Power iteration with two-sided bounds for atoms coupled to cavities on a square with a triangular roof

The bonds ⟨ij⟩ are 1–2, 1–4, 1–5, 2–3, 2–5, 3–4. N bosonic excitations hop by −Σ t(bᵢ†bⱼ + bⱼ†bᵢ). On sites 3, 4 and 5 a two-level atom holds at most one, at energy δ, and elsewhere a cavity holds any number, at energy 0. Enclose the lowest eigenvalue E₀ for
  (a) N = 2; t = 1; δ = 2
  (b) N = 2; t = 3; δ = −8
  (c) N = 2; t = 2; δ = −3

Bounds are rounded outwards (lower ones down, upper ones up). Percentages come from the rounded numbers as printed.

(a) Use the symmetric wavefunction ψ of the N positions, labelled by the sites' occupations. A hop from a site with n bosons then carries a factor n. No off-diagonal element is positive, so by Perron–Frobenius some ground state is nonnegative and has every symmetry. Up to the site permutation (1 2)(3 4), the amplitudes (with their weights) are ψ₁ on 20000 (2), ψ₂ on 11000 (2), ψ₃ on 10100 (4), ψ₄ on 10010 (4), ψ₅ on 10001 (4), ψ₆ on 00110 (2), ψ₇ on 00101 (4). The weight w counts the configurations that share an amplitude, times N!/Π nᵢ!. H is symmetric for the squared norm Σ wψ², and ⟨H⟩ = Σ wψ(Hψ)/Σ wψ². On the amplitudes, H acts as
  (Hψ)₁ = −2ψ₂ − 2ψ₄ − 2ψ₅
  (Hψ)₂ = −2ψ₁ − 2ψ₃ − 2ψ₅
  (Hψ)₃ = −ψ₂ + 2ψ₃ − 2ψ₄ − ψ₆ − ψ₇
  (Hψ)₄ = −ψ₁ − 2ψ₃ + 2ψ₄ − ψ₇
  (Hψ)₅ = −ψ₁ − ψ₂ + ψ₅ − ψ₇
  (Hψ)₆ = −2ψ₃ + 4ψ₆
  (Hψ)₇ = −ψ₃ − ψ₄ − ψ₅ + 3ψ₇

For any positive ψ, E₀ lies between the least and the greatest ratio Hψ/ψ (Collatz–Wielandt), taken entry by entry. A well-chosen constant minus H amplifies the ground state. Apply 3 − H repeatedly, removing common factors. Each row gives valid bounds, rounded outwards, with the first entry that sets each, and the best are kept:
ψ | Hψ | least ratio | greatest ratio
(1, 1, 1, 1, 1, 1, 1) | (−6, −6, −3, −2, −2, 2, 0) | −6.0000 (ψ₁) | 2.0000 (ψ₆)
(9, 9, 6, 5, 5, 1, 3) | (−38, −40, −11, −14, −16, −8, −7) | −8.0000 (ψ₆) | −1.8333 (ψ₃)
(65, 67, 29, 29, 31, 11, 16) | (−254, −250, −94, −81, −117, −14, −41) | −3.9077 (ψ₁) | −1.2727 (ψ₆)
(449, 451, 181, 168, 210, 47, 89) | (−1658, −1680, −561, −564, −779, −174, −292) | −3.7251 (ψ₂) | −3.0994 (ψ₃)
The last ψ has ⟨H⟩ = −4564084/1266446 ≤ −3.6038.

Hence −3.7251 ≤ E₀ ≤ −3.6038, a gap of 3.4% of the trial energy's depth below the best unsymmetrized configuration (at 0). Numerically (uncertified) E₀ ≈ −3.6154, so the lower bound has 90% of the slack.

(b) Now
  (Hψ)₁ = −6ψ₂ − 6ψ₄ − 6ψ₅
  (Hψ)₂ = −6ψ₁ − 6ψ₃ − 6ψ₅
  (Hψ)₃ = −3ψ₂ − 8ψ₃ − 6ψ₄ − 3ψ₆ − 3ψ₇
  (Hψ)₄ = −3ψ₁ − 6ψ₃ − 8ψ₄ − 3ψ₇
  (Hψ)₅ = −3ψ₁ − 3ψ₂ − 11ψ₅ − 3ψ₇
  (Hψ)₆ = −6ψ₃ − 16ψ₆
  (Hψ)₇ = −3ψ₃ − 3ψ₄ − 3ψ₅ − 19ψ₇

Apply −6 − H repeatedly:
ψ | Hψ | least ratio | greatest ratio
(1, 1, 1, 1, 1, 1, 1) | (−18, −18, −23, −20, −20, −22, −28) | −28.0000 (ψ₇) | −18.0000 (ψ₁)
(12, 12, 17, 14, 14, 16, 22) | (−240, −258, −370, −316, −292, −358, −553) | −25.1364 (ψ₇) | −20.0000 (ψ₁)
(168, 186, 268, 232, 208, 262, 421) | (−3756, −3864, −6143, −5231, −4613, −5800, −10123) | −24.0452 (ψ₇) | −20.7741 (ψ₂)
The last ψ has ⟨H⟩ = −38063436/1647540 ≤ −23.1031.

Hence −24.0452 ≤ E₀ ≤ −23.1031, a gap of 13% of the trial energy's depth below the best unsymmetrized configuration (at −16). Numerically E₀ ≈ −23.2047, so the lower bound has 89% of the slack.

(c) Now
  (Hψ)₁ = −4ψ₂ − 4ψ₄ − 4ψ₅
  (Hψ)₂ = −4ψ₁ − 4ψ₃ − 4ψ₅
  (Hψ)₃ = −2ψ₂ − 3ψ₃ − 4ψ₄ − 2ψ₆ − 2ψ₇
  (Hψ)₄ = −2ψ₁ − 4ψ₃ − 3ψ₄ − 2ψ₇
  (Hψ)₅ = −2ψ₁ − 2ψ₂ − 5ψ₅ − 2ψ₇
  (Hψ)₆ = −4ψ₃ − 6ψ₆
  (Hψ)₇ = −2ψ₃ − 2ψ₄ − 2ψ₅ − 8ψ₇

Apply −1 − H repeatedly:
ψ | Hψ | least ratio | greatest ratio
(1, 1, 1, 1, 1, 1, 1) | (−12, −12, −13, −11, −11, −10, −14) | −14.0000 (ψ₇) | −10.0000 (ψ₆)
(11, 11, 12, 10, 10, 9, 13) | (−124, −132, −142, −126, −120, −102, −168) | −12.9231 (ψ₇) | −11.2727 (ψ₁)
(113, 121, 130, 116, 110, 93, 155) | (−1388, −1412, −1592, −1404, −1328, −1078, −1952) | −12.5936 (ψ₇) | −11.5913 (ψ₆)
The last ψ has ⟨H⟩ = (−313688 − 341704 − 827840 − 651456 − 584320 − 200508 − 1210240)/(25538 + 29282 + 67600 + 53824 + 48400 + 17298 + 96100) ≤ −12.2166.

Hence −12.5936 ≤ E₀ ≤ −12.2166, a gap of 6.1% of the trial energy's depth below the best unsymmetrized configuration (at −6). Numerically E₀ ≈ −12.2314, so the lower bound has 96% of the slack.